The critical coupling of a finite-range well in three dimensions

A particle in three dimensions has H = p² − λv, with ħ = 1, v = 3 − r for r < 1 and v = 0 beyond. Enclose the coupling λ₁ above which it has a negative level.

Bounds are rounded outwards (lower ones down, upper ones up), and β is rounded up. Gaps and percentages come from the rounded numbers as printed.

The lowest state f is radial. Here ∇²f = f″ + 2f′/r, with weight r². At zero energy f ∝ 1/r outside, so f′(1) = −f(1). Let G invert f ↦ −∇²f; here Grⁿ = (n + 3 − rⁿ⁺²)/((n + 2)(n + 3)). Then 1/λ₁ is the top eigenvalue of the positive Birman–Schwinger operator K = Gv. The trace of K is (Gv)(0) = 3/2 − 1/3 = 7/6, so λ₁ ≥ 6/7 > 0.857142.

For f > 0 and g = Kf, −∇²g = vf, so Barta's inequality and the Rayleigh quotient of g give inf f/g ≤ λ₁ ≤ ∫vfg/∫vg². Integrals use ∫rⁿ = 1/(n + 3) with the weight.

With f = 3 − r², vf = 9 − 3r − 3r² + r³ and g = (1/60)h, where h = 177 − 90r² + 15r³ + 9r⁴ − 2r⁵.
  (177 − 90r² + 15r³ + 9r⁴ − 2r⁵)(f/g − 60/59) = 1860r²/59 − 900r³/59 − 540r⁴/59 + 120r⁵/59 = (120/59)r³(r − 9/4)² + r²(1860/59 − 3015r/118) ≥ 0
  ∫vfh = 531 − 531/4 − 1341/5 + 97 + 306/7 − 45/2 − 2/3 + 3/2 − 2/11 = 1149991/4620
  ∫vh² = 31329 − 31329/4 − 19116 + 7965 + 28548/7 − 10755/4 − 259/3 + 657/2 − 567/11 − 43/4 + 48/13 − 2/7 = 23884255/1716
So λ₁ ≥ 60/59 > 1.016949 and λ₁ ≤ 60·(1149991/4620)/(23884255/1716) < 1.073024.

By the trace, K's other eigenvalues are at most 7/6 − 167189785/179398596 ≤ 0.24 = β. This f has ∫vf² = 9 − 9/4 − 18/5 + 1 + 3/7 − 1/8 = 1247/280, and Temple's inequality for K gives λ₁ ≥ (∫vfg − β∫vf²)/(∫vg² − β∫vfg) = (1149991/277200 − 0.24·(1247/280))/(4776851/1235520 − 0.24·(1149991/277200)) > 1.072854.

So 1.072854 ≤ λ₁ ≤ 1.073024, a gap of 0.016% of λ₁ itself. Numerically (uncertified) λ₁ ≈ 1.0729584. On the same scale the lower bounds 0.857142, 1.016949 and 1.072854 miss it by 20%, 5.2% and 0.0097%, and the upper by 0.0061%.